Choosing moments to bound the energy of an acyclic C₁₂H₁₄ non-Kekulé diradical in the Pariser–Parr–Pople model

The molecule is C₁₂H₁₄, with the SMILES [CH2]C=CC(C=C[CH2])=CC=CC=C. Its 12 carbons, numbered in that order, have one π orbital each, and the 11 bonds are 1–2–…–7, 8–9–10–11–12 and 4–8. The Hamiltonian is H = −t Σ hᵢⱼ + U Σ nᵢ↑nᵢ↓ + Σ Vᵢⱼ(nᵢ − 1)(nⱼ − 1), where hᵢⱼ = Σσ (c†ᵢσ cⱼσ + h.c.) hops along a bond. Here t = 2.4 eV and U = 8 eV. The geometry is idealized as flat, with bonds of 1.4 Å and 120° angles; 1–2–3–4, 2–3–4–5, 8–4–5–6, 3–4–8–9, 4–5–6–7, 4–8–9–10, 8–9–10–11 and 9–10–11–12 are trans. The last sum has each pair of atoms once. At r Å apart, Vᵢⱼ is the screened form U/(2√(1 + 0.6117r²)) rounded to 0.01 eV, which at the shortest distances gives 2.70 eV at 1.40 Å, 1.87 eV at 2.42 Å and 1.66 eV at 2.80 Å.

E₀ is the lowest energy of this finite lattice model with 12 π electrons. Which of nine families of constraints raise a lower bound on it most cheaply?

Bounds are rounded outwards (lower ones down, upper ones up). Unless stated otherwise, gaps and percentages come from the printed numbers.

The Hückel levels are ±5.013, ±4.034, ±3.394, ±2.758, ±1.683 and 0 (twice) eV, so 12 free electrons leave an open shell, with two in the two orbitals at 0 eV, at a total of −33.76 eV. With the interaction, the best determinant found, with Sᶻ = 1, gives E₀ ≤ −19.182 eV, and a Lanczos vector of spin 1 over 853,776 determinants gives E₀ ≤ −21.101 eV. Their difference, 1.919 eV, serves as the correlation energy.

A ground state makes the matrix ⟨A†B⟩ positive semidefinite for A, B in any list of operators, and has ⟨A†(Σnᵢ − 12)⟩ = 0, so the least ⟨H⟩ under these conditions is a lower bound. The first list has 1, cᵢσ, nᵢ, nᵢ↑nᵢ↓, cᵢ↑cᵢ↓, the spins Sᵢ and their adjoints. Averaging over spin rotations and particle–hole conjugation leaves 311 unknown moments, and the bound is −33.764 eV, which up to rounding is no better than dropping the interaction. No state has the optimal moments found. They make atom 11 empty, single and double with probabilities p₀ = 0.000, p₁ = 1.000 and p₂ = 0.000, for which Cauchy–Schwarz limits √(⟨h₁₀,₁₁⟩² + ⟨h₁₁,₁₂⟩²) to √(8p₁)(√p₀ + √p₂) = 0.00, yet they have √(1.093² + 1.629²) = 1.96.

At atom 4 the equations of motion are
  [c₄↑, H] = −2.4c₃↑ − 2.4c₅↑ − 2.4c₈↑ + 8n₄↓c₄↑ + φc₄↑,
  [n₄↓c₄↑, H] = 8n₄↓c₄↑ + φn₄↓c₄↑ − 2.4(n₄↓c₃↑ − S⁻₄c₃↓ + c†₃↓c₄↑c₄↓) − 2.4(n₄↓c₅↑ − S⁻₄c₅↓ + c†₅↓c₄↑c₄↓) − 2.4(n₄↓c₈↑ − S⁻₄c₈↓ + c†₈↓c₄↑c₄↓),
where φ = 2.7(n₃ − 1) + 2.7(n₅ − 1) + 2.7(n₈ − 1) + 1.87(n₂ − 1) + … is the potential of the other atoms.
They suggest some of these nine candidates, each taken together with adjoints, spin-rotated images and i ↔ j:
- Hubbard operators: nᵢ↓cᵢ↑ on the 12 atoms
- bond hops: c†ᵢσ cⱼσ′ on the 11 bonds
- spin-dressed electrons: Sᶻᵢcⱼ↑ + S⁻ᵢcⱼ↓ on the 11 bonds
- pair-dressed holes: c†ⱼ↓cᵢ↑cᵢ↓ on the 11 bonds
- spin-3/2 operators: S⁺ᵢcⱼ↓ on the 11 bonds
- spin-dressed Hubbard operators: Sᶻᵢ(nⱼ↓ − ½)cⱼ↑ + S⁻ᵢ(nⱼ↑ − ½)cⱼ↓ on the 11 bonds
- distant charge dressings: nᵢcₖ↑ on the 11 pairs i, k two bonds apart
- distant pair dressings: c†ₖ↓cᵢ↑cᵢ↓ on the 11 pairs i, k two bonds apart
- two-site density matrices: ρ ⪰ 0 on the 11 bonds

Each round tries every candidate left. The table gives the share of the remaining gap that it closes, and in brackets the moments that it adds. Of those that close at least 2% and a third of the round's largest share, the best per added moment is kept. A row ends when its family is kept. We stop after six rounds. Figures for sets whose bounds aren't printed use unrounded values.

candidate | round 1 | round 2 | round 3 | round 4 | round 5 | round 6
Hubbard operators | 77% (97) | 67% (86)
bond hops | 86% (319) | 79% (319) | 43% (319) | 51% (308)
spin-dressed electrons | 0% (220) | 44% (209) | 44% (319)
pair-dressed holes | 47% (198) | 23% (198) | 9% (308) | 5% (506) | 11% (484)
spin-3/2 operators | 0% (132) | 11% (121) | 0% (121) | 12% (88) | 2% (88) | 5% (88)
spin-dressed Hubbard operators | 0% (242) | 14% (231) | 21% (319) | 20% (484) | 9% (484) | 8% (660)
distant charge dressings | 0% (214) | 3% (214) | 14% (318) | 5% (516) | 7% (516) | 11% (670)
distant pair dressings | 0% (228) | 5% (228) | 11% (332) | 2% (530) | 6% (530) | 14% (662)
two-site density matrices | 34% (11)

round | added | moments | largest block | seconds for the kept set | E₀ ≥ | gap/correlation energy
1 | two-site density matrices | 322 | 13 | 0.2 | −29.507 | 438%
2 | Hubbard operators | 408 | 24 | 0.2 | −23.869 | 144%
3 | spin-dressed electrons | 727 | 46 | 0.5 | −22.638 | 80%
4 | bond hops | 1035 | 46 | 1.0 | −21.854 | 39%
5 | pair-dressed holes | 1519 | 68 | 2.2 | −21.769 | 35%
6 | spin-3/2 operators | 1607 | 68 | 2.6 | −21.734 | 33%

The spin-dressed electrons work together with the two-site density matrices: they raise the bound by under 0.001 eV in round 1, but by 3.668 eV in round 2. Once the Hubbard operators are in, the gain from bond hops falls from 6.676 eV to 1.183 eV. Leaving one family out of the final set multiplies its gap by 1.02 (two-site density matrices), 1.27 (Hubbard operators), 2.2 (spin-dressed electrons), 2.1 (bond hops), 1.16 (pair-dressed holes) and 1.06 (spin-3/2 operators).

Here are some uncertified moments of the optima found, beside the trial state's. Some spin correlations are left out.

moment | round 1 | round 2 | round 6 | trial state
⟨n₁↑n₁↓⟩ | 0.068 | 0.092 | 0.110 | 0.115
⟨n₂↑n₂↓⟩ | 0.068 | 0.157 | 0.155 | 0.161
⟨n₃↑n₃↓⟩ | 0.065 | 0.122 | 0.136 | 0.141
⟨n₄↑n₄↓⟩ | 0.049 | 0.162 | 0.170 | 0.180
⟨n₅↑n₅↓⟩ | 0.064 | 0.121 | 0.136 | 0.141
⟨h₁₂⟩ | 1.365 | 1.411 | 1.382 | 1.435
⟨h₂₃⟩ | 1.337 | 1.144 | 1.085 | 1.027
⟨h₃₄⟩ | 1.080 | 1.040 | 1.035 | 1.028
⟨h₄₅⟩ | 1.100 | 1.040 | 1.035 | 1.029
⟨h₄₈⟩ | 1.096 | 0.991 | 0.980 | 0.948
⟨S₁·S₂⟩ | – | – | −0.372 | −0.391
⟨S₂·S₃⟩ | – | – | −0.241 | −0.207
⟨S₃·S₄⟩ | – | – | −0.219 | −0.202
⟨S₄·S₅⟩ | – | – | −0.219 | −0.203

The mean occupations per one-electron orbital, each rounded on its own, are:

level | round 1 | round 2 | round 6 | trial state
−5.013 | 1.997 | 1.972 | 1.949 | 1.946
−4.034 | 1.995 | 1.956 | 1.929 | 1.926
−3.394 | 1.980 | 1.940 | 1.907 | 1.903
−2.758 | 1.980 | 1.912 | 1.888 | 1.878
−1.683 | 1.998 | 1.800 | 1.813 | 1.800
0.000 | 1.000 | 1.000 | 1.000 | 1.000
1.683 | 0.002 | 0.200 | 0.187 | 0.200
2.758 | 0.021 | 0.088 | 0.112 | 0.122
3.394 | 0.021 | 0.060 | 0.093 | 0.097
4.034 | 0.005 | 0.044 | 0.071 | 0.074
5.013 | 0.003 | 0.028 | 0.051 | 0.054

With the multipliers checked in interval arithmetic, the families kept give −21.734 ≤ E₀ ≤ −21.101 eV. For the plain Hubbard model on the same graph, in units of t, here is the bracket with the first list and Hubbard operators, and the share of it that one more family closes.

model | Hubbard, U = 1t | Hubbard, U = 2t | Hubbard, U = 4t
E₀ ≤ | −11.445 | −9.303 | −6.357
E₀ ≥ | −11.819 | −10.032 | −7.497
bond hops | 2% | 10% | 14%
spin-dressed electrons | 62% | 59% | 56%
pair-dressed holes | 11% | 9% | 8%
spin-3/2 operators | 0% | 0% | 0%
spin-dressed Hubbard operators | 14% | 20% | 30%
distant charge dressings | 14% | 9% | 4%
distant pair dressings | 13% | 7% | 3%
two-site density matrices | 0% | 0% | 0%